Ising model on the layered tetragonal lattice, with J₁, J₂, J₃, J₄, J₅ and h

The infinite layered tetragonal lattice consists of the integer points (x, y, z), with metric R² = 2x² + 2y² + 3z². Each site has a spin σ = ±1, and H = Σ J σᵢσⱼ − Σ h σᵢ, counting each pair once, with couplings labelled by symmetry class.

class | R² | example | pairs per site
1 | 2 | (0,0,0) to (1,0,0) | 2
2 | 3 | (0,0,0) to (0,0,1) | 1
3 | 4 | (0,0,0) to (1,1,0) | 2
4 | 5 | (0,0,0) to (1,0,1) | 4
5 | 7 | (0,0,0) to (1,1,1) | 4

Bound the ground-state energy per site, E₀, for (J₁, J₂, J₃, J₄, J₅, h) = (3, 1, 2, 1, 1, 1), (4, 2, −1, 2, 1, 25), (12, 4, 4, −3, 3, 81), (3, 1, 1, 1, 1, 25), (4, 3, 1, 2, 1, 15) and (3, 1, 1, 1, 1, 31).

With spatial averages M = ⟨σ⟩ and C = ⟨σᵢσⱼ⟩, the energy per site is E = 2J₁C₁ + J₂C₂ + 2J₃C₃ + 4J₄C₄ + 4J₅C₅ − hM. An inequality that holds in every state of a small cluster can be averaged over all the cluster's symmetry images. That makes it a linear constraint on these moments in any configuration, periodic or not. Below, a, b, c, … are the values on a cluster's sites, in order, and brackets give the classes of their pairs. Each step adds a constraint that the last optimum violates, and minimizes E again. The steps were picked from a wider search, with the final certificate known.

For (3, 1, 2, 1, 1, 1), E = −M + 6C₁ + C₂ + 4C₃ + 4C₄ + 4C₅. Term by term, E ≥ −20 at the moments (M, C₁, C₂, C₃, C₄, C₅) = (1, −1, −1, −1, −1, −1).
On the pair a (0,0,0), b (1,1,1) [in class 5], L₁ = ⟨(1−a)(1−b)⟩ = 1 − 2M + C₅ ≥ 0. It was −2 at the last optimum; now linear programming gives E ≥ −19 at (0, −1, −1, −1, −1, −1).
On the right triangle a (0,0,0), b (0,1,0), c (1,0,1) [ab in class 1; ac in 4; bc in 5], ⟨(a+b+c)²⟩ = 3 + 2C₁ + 2C₄ + 2C₅ ≥ 1, as the sum is odd, so L₂ = 1 + C₁ + C₄ + C₅ ≥ 0. It was −2; now E ≥ −12 at (1, −1, −1, −1, −1, 1).
On (0,0,0), (1,0,0) [in class 1], L₃ = ⟨(1−a)(1−b)⟩ = 1 − 2M + C₁ ≥ 0. It was −2; now E ≥ −11 at (0, −1, −1, −1, −1, 1).
On (0,0,0), (1,0,0), (0,1,0) [ab, ac in 1; bc in 3], (a+b+c)² ≥ 1 gives L₄ = 1 + 2C₁ + C₃ ≥ 0. It was −2; now E ≥ −19/2 at (1/2, 0, −1, −1, −1, 0).
On (0,0,0), (1,1,0), (0,0,1) [ac in 2; ab in 3; bc in 5], (a+b+c)² ≥ 1 gives L₅ = 1 + C₂ + C₃ + C₅ ≥ 0. It was −1; now E ≥ −17/2 at (1/2, 0, 0, −1, −1, 0).
On (1,0,0), (0,1,0), (0,0,1) [ab in 3; ac, bc in 4], (a+b+c)² ≥ 1 gives L₆ = 1 + C₃ + 2C₄ ≥ 0. It was −2; now E ≥ −7 at (0, 0, 1, −1, 0, −1).
The certificate is E + 7 = (1/2)L₁ + (5/2)L₂ + (7/4)L₄ + L₅ + (3/4)L₆ + (1/2)(1 + C₃), in which no term is negative. From above, a search of periodic cells suggests σ = −1 only where y ≡ 0 mod 2 (2-site cell). Per cell 2 of 4, 0 of 2, 4 of 4, 4 of 8 and 8 of 8 pairs are antiparallel, which matches the optimum, so E₀ = −7.
Relative to the ordering energy (a uniformly random configuration’s energy minus this one’s), 7, the gap went 186%, 171%, 71%, 57%, 36%, 21%, 0, and dropping one constraint reopens it to 7.1% (L₁), 57% (L₂), 43% (L₄), 29% (L₅) or 21% (L₆). For general couplings the multipliers are h/2 on L₁, (8J₅ − 2J₂ − h)/2 on L₂, (4J₁ + 2J₂ − 8J₅ + h)/4 on L₄, J₂ on L₅, (2J₂ + 8J₄ − 8J₅ + h)/4 on L₆ and (4J₃ + 8J₅ − 2J₁ − 4J₂ − 4J₄ − h)/2 on (1 + C₃). Varying J₃ alone, the proof holds for J₃ ≥ 7/4.

For (4, 2, −1, 2, 1, 25), E = −25M + 8C₁ + 2C₂ − 2C₃ + 8C₄ + 4C₅. With L₁ to L₆, E ≥ −25 at (1, 1, −1, 1, −1, 1).
On (0,0,0), (1,0,1) [in class 4], L₇ = ⟨(1−a)(1−b)⟩ = 1 − 2M + C₄ ≥ 0. It was −2; now E ≥ −19 at (1/3, −1/3, −1, 1, −1/3, −1/3).
On (0,0,0), (1,0,0), (0,0,1) [ab in 1; ac in 2; bc in 4], (a+b+c)² ≥ 1 gives L₈ = 1 + C₁ + C₂ + C₄ ≥ 0. It was −2/3; now E ≥ −53/3 at (1/3, −1/3, −1/3, 1, −1/3, −1/3).
On the rectangle a (0,0,0), b (0,1,0), c (1,0,1), d (1,1,1) [ab, cd in 1; ac, bd in 4; ad, bc in 5], ⟨(a+b+c+d−1)²⟩ = 5 − 8M + 4C₁ + 4C₄ + 4C₅ ≥ 1, so L₉ = 1 − 2M + C₁ + C₄ + C₅ ≥ 0. It was −2/3; now E ≥ −33/2 at (1/2, 0, −1, 1, 0, 0).
On (0,0,0), (0,0,1) [in class 2], L₁₀ = ⟨(1−a)(1−b)⟩ = 1 − 2M + C₂ ≥ 0. It was −1; now E ≥ −15 at (1/3, −1/3, −1/3, 1, −1/3, 1/3).
On the sites of L₅, (a−b+c)² ≥ 1 gives L₁₁ = 1 + C₂ − C₃ − C₅ ≥ 0. It was −2/3; now E ≥ −29/2 at (1/2, 0, 0, 1, 0, 0).
The certificate is E + 29/2 = (13/4)L₃ + (13/4)L₇ + (19/4)L₉ + (5/4)L₁₀ + (3/4)L₁₁ + (5/4)(1 − C₃). Take σ = −1 only where 2x + 2y + z ≡ 0 mod 4 (4-site cell). Per cell 4 of 8, 2 of 4, 0 of 8, 8 of 16 and 8 of 16 pairs are antiparallel, which matches the optimum, so E₀ = −29/2.
Relative to the ordering energy, 29/2, the gap went 72%, 31%, 22%, 14%, 3.4%, 0, and dropping one constraint reopens it to 45% (L₃), 45% (L₇), 22% (L₉) or 3.4% (L₁₁). Dropping just L₁₀ costs nothing. As C₂ = −(1/2)L₃ − (1/2)L₇ + (1/2)L₉ + (1/2)L₁₀ + (1/2)L₁₁ − (1/2)(1 − C₃), any configuration within ε of E₀ has −(2/5)ε ≤ C₂ ≤ (2/3)ε.

For (12, 4, 4, −3, 3, 81), E = −81M + 24C₁ + 4C₂ + 8C₃ − 12C₄ + 12C₅. With L₁ to L₁₁, E ≥ −61 at (1, 1, 1, −1, 1, 1).
On (0,0,0), (1,1,0) [in class 3], L₁₂ = ⟨(1−a)(1−b)⟩ = 1 − 2M + C₃ ≥ 0. It was −2; now E ≥ −55 at (1/3, −1/3, −1/3, −1/3, 1, −1/3).
On the sites of L₆, (a+b−c)² ≥ 1 gives L₁₃ = 1 + C₃ − 2C₄ ≥ 0. It was −4/3; now E ≥ −47 at (1/3, −1/3, −1/3, −1/3, 1/3, −1/3).
On the rectangle a (0,0,0), b (1,1,0), c (0,0,1), d (1,1,1) [ac, bd in 2; ab, cd in 3; ad, bc in 5], ⟨(a+b+c+d−1)²⟩ = 5 − 8M + 4C₂ + 4C₃ + 4C₅ ≥ 1, so L₁₄ = 1 − 2M + C₂ + C₃ + C₅ ≥ 0. It was −2/3; now E ≥ −93/2 at (1/2, 0, 0, 0, 1/2, 0).
The certificate is E + 93/2 = (45/4)L₁ + 24L₃ + (13/4)L₁₀ + (5/4)L₁₂ + 6L₁₃ + (3/4)L₁₄. Take σ = −1 only at (0,0,0), with periods (1,0,1), (1,0,−1), (0,2,0) (4-site cell). Per cell 4 of 8, 2 of 4, 4 of 8, 4 of 16 and 8 of 16 pairs are antiparallel, which matches the optimum, so E₀ = −93/2.
Relative to the ordering energy, 93/2, the gap went 31%, 18%, 1.1%, 0, and dropping one constraint reopens it to 48% (L₁), 100% (L₃), 4.7% (L₁₀), 1.8% (L₁₂), 13% (L₁₃) or 1.1% (L₁₄). The simpler choice of σ = +1 everywhere has moments (1, 1, 1, 1, 1, 1), so the certificate's nonzero term is L₁₄ = 2, and it lies (3/4)·2 = 3/2 above the lower bound.

For (3, 1, 1, 1, 1, 25), E = −25M + 6C₁ + C₂ + 2C₃ + 4C₄ + 4C₅. With L₁ to L₁₄, E ≥ −25/2 at (1/2, 0, 0, 0, 0, 0).
On a (0,0,0), b (1,0,0), c (0,1,0), d (1,1,0), e (0,0,1), f (1,1,1) [ab, ac, bd, cd in 1; ae, df in 2; ad, bc, ef in 3; be, bf, ce, cf in 4; af, de in 5], ⟨(a+b+c+d+e+f−3)²⟩ = 15 − 36M + 8C₁ + 4C₂ + 6C₃ + 8C₄ + 4C₅ ≥ 1, so L₁₅ = 7 − 18M + 4C₁ + 2C₂ + 3C₃ + 4C₄ + 2C₅ ≥ 0. It was −2; now E ≥ −23/2 at (1/2, 0, 1, 0, 0, 0).
The certificate is E + 23/2 = (9/4)L₁ + (13/4)L₃ + (5/4)L₇ + (3/4)L₉ + (1/2)L₁₂ + (1/2)L₁₅. Take σ = −1 only at (0,0,0), with periods (0,0,1), (2,0,0), (0,2,0) (4-site cell). Per cell 4 of 8, 0 of 4, 4 of 8, 8 of 16 and 8 of 16 pairs are antiparallel, which matches the optimum, so E₀ = −23/2.
Relative to the ordering energy, 23/2, the gap went 8.7%, 0, and dropping one constraint reopens it to 39% (L₁), 32% (L₃), 6.8% (L₇), 2.4% (L₉) or 8.7% (L₁₅). Dropping just L₁₂ costs nothing. For general couplings the multipliers are (8J₅ + h − 4J₁ − 4J₃ − 8J₄)/4 on L₁, (4J₁ − 4J₂ − 4J₃ − 8J₄ − 8J₅ + h)/4 on L₃, (8J₄ + h − 4J₁ − 4J₂ − 4J₃ − 8J₅)/4 on L₇, (4J₁ − 4J₂ + 4J₃ + 8J₄ + 8J₅ − h)/4 on L₉, (4J₃ − 3J₂)/2 on L₁₂ and J₂/2 on L₁₅. Varying h alone, the proof holds for 20 ≤ h ≤ 28.

For (4, 3, 1, 2, 1, 15), E = −15M + 8C₁ + 3C₂ + 2C₃ + 8C₄ + 4C₅. With L₁ to L₁₅, E ≥ −124/13 at (3/13, −7/13, 1/13, 1/13, −7/13, 7/13).
On the rectangle a (0,0,0), b (1,0,0), c (0,0,1), d (1,0,1) [ab, cd in 1; ac, bd in 2; ad, bc in 4], ⟨(a+b+c+d−1)²⟩ = 5 − 8M + 4C₁ + 4C₂ + 4C₄ ≥ 1, so L₁₆ = 1 − 2M + C₁ + C₂ + C₄ ≥ 0. It was −6/13; now E ≥ −155/18 at (1/6, −5/18, −1/9, −4/9, −5/18, −1/9).
On a (0,0,0), b (1,0,0), c (0,1,0), d (1,1,0), e (0,0,1), f (1,0,1) [ab, ac, bd, cd, ef in 1; ae, bf in 2; ad, bc in 3; af, be, ce, df in 4; cf, de in 5], ⟨(a+b+c+d+e+f−1)²⟩ = 7 − 12M + 10C₁ + 4C₂ + 4C₃ + 8C₄ + 4C₅ ≥ 1, so L₁₇ = 3 − 6M + 5C₁ + 2C₂ + 2C₃ + 4C₄ + 2C₅ ≥ 0. It was −11/6; now E ≥ −59/8 at (3/8, −1/4, 1/4, 1/4, −1/4, 1/4).
On a (0,0,0), b (1,0,0), c (0,1,0), d (1,1,0), e (0,0,1), f (1,0,1), g (0,1,1) [ab, ac, bd, cd, ef, eg in 1; ae, bf, cg in 2; ad, bc, fg in 3; af, ag, be, ce, df, dg in 4; bg, cf, de in 5], ⟨(a+b+c+d+e+f+g−2)²⟩ = 11 − 28M + 12C₁ + 6C₂ + 6C₃ + 12C₄ + 6C₅ ≥ 1, so L₁₈ = 5 − 14M + 6C₁ + 3C₂ + 3C₃ + 6C₄ + 3C₅ ≥ 0. It was −1; now E ≥ −29/4 at (1/4, −1/2, 1/2, 1/2, −1/2, 1/2).
The certificate is E + 29/4 = (3/16)L₃ + L₇ + 2L₉ + L₁₆ + (13/16)L₁₇ + (1/8)L₁₈. Take σ = −1 only at (0,0,0), (0,0,1), (0,0,3), with periods (2,0,0), (0,2,0), (1,1,2) (8-site cell). Per cell 12 of 16, 2 of 8, 4 of 16, 24 of 32 and 8 of 32 pairs are antiparallel, which matches the optimum, so E₀ = −29/4.
Relative to the ordering energy, 29/4, the gap went 32%, 19%, 1.7%, 0, and dropping one constraint reopens it to 1.1% (L₃), 3.4% (L₇), 14% (L₉), 3.4% (L₁₆), 6.4% (L₁₇) or 1.7% (L₁₈). As M = 1/4 − (3/16)L₃ + (3/16)L₁₇ − (1/8)L₁₈, any configuration within ε of E₀ has 1/4 − ε ≤ M ≤ 1/4 + (3/13)ε.

For (3, 1, 1, 1, 1, 31), E = −31M + 6C₁ + C₂ + 2C₃ + 4C₄ + 4C₅. With L₁ to L₁₈, E ≥ −15 at (2/3, 1/3, 1/3, 1/3, 1/3, 1/3).
On a (0,0,0), b (1,0,0), c (0,1,0), d (1,1,0), e (0,0,1), f (1,0,1), g (0,1,1), k (1,1,1) [ab, ac, bd, cd, ef, eg, fk, gk in 1; ae, bf, cg, dk in 2; ad, bc, ek, fg in 3; af, ag, be, bk, ce, ck, df, dg in 4; ak, bg, cf, de in 5], ⟨(a+b+c+d+e+f+g+k−5)²⟩ = 33 − 80M + 16C₁ + 8C₂ + 8C₃ + 16C₄ + 8C₅ ≥ 1, so L₁₉ = 4 − 10M + 2C₁ + C₂ + C₃ + 2C₄ + C₅ ≥ 0. It was −1/3; now E ≥ −59/4 at (3/4, 1/2, 1/2, 1/2, 1/2, 1/2).
The certificate is E + 59/4 = (13/4)L₁ + (9/2)L₃ + (5/2)L₇ + (1/4)L₁₀ + (5/4)L₁₂ + (3/4)L₁₉. Take σ = −1 only at (0,0,0), with periods (2,0,0), (0,2,0), (1,1,2) (8-site cell). Per cell 4 of 16, 2 of 8, 4 of 16, 8 of 32 and 8 of 32 pairs are antiparallel, which matches the optimum, so E₀ = −59/4.
Relative to the ordering energy, 59/4, the gap went 1.7%, 0, and dropping one constraint reopens it to 28% (L₁), 18% (L₃), 8.5% (L₇), 0.56% (L₁₀), 3.4% (L₁₂) or 1.7% (L₁₉). For general couplings the multipliers are (8J₅ + h − 4J₁ − 2J₂ − 4J₃ − 8J₄)/4 on L₁, (h − 2J₂ − 4J₃ − 8J₄ − 8J₅)/2 on L₃, (h − 4J₁ − 2J₂ − 4J₃ − 8J₅)/2 on L₇, (2J₂ + h − 4J₁ − 4J₃ − 8J₄ − 8J₅)/4 on L₁₀, (4J₃ + h − 4J₁ − 2J₂ − 8J₄ − 8J₅)/4 on L₁₂ and (4J₁ + 2J₂ + 4J₃ + 8J₄ + 8J₅ − h)/4 on L₁₉. Varying h alone, the proof holds for 30 ≤ h ≤ 34. Below 30 the structure is beaten by σ = −1 only at (0,0,0), with periods (0,0,1), (2,0,0), (0,2,0) (4-site cell), with moments (1/2, 0, 1, 0, 0, 0). Above 34 it is beaten by σ = +1 everywhere, with moments (1, 1, 1, 1, 1, 1).

The searches whose results were kept took 1 s.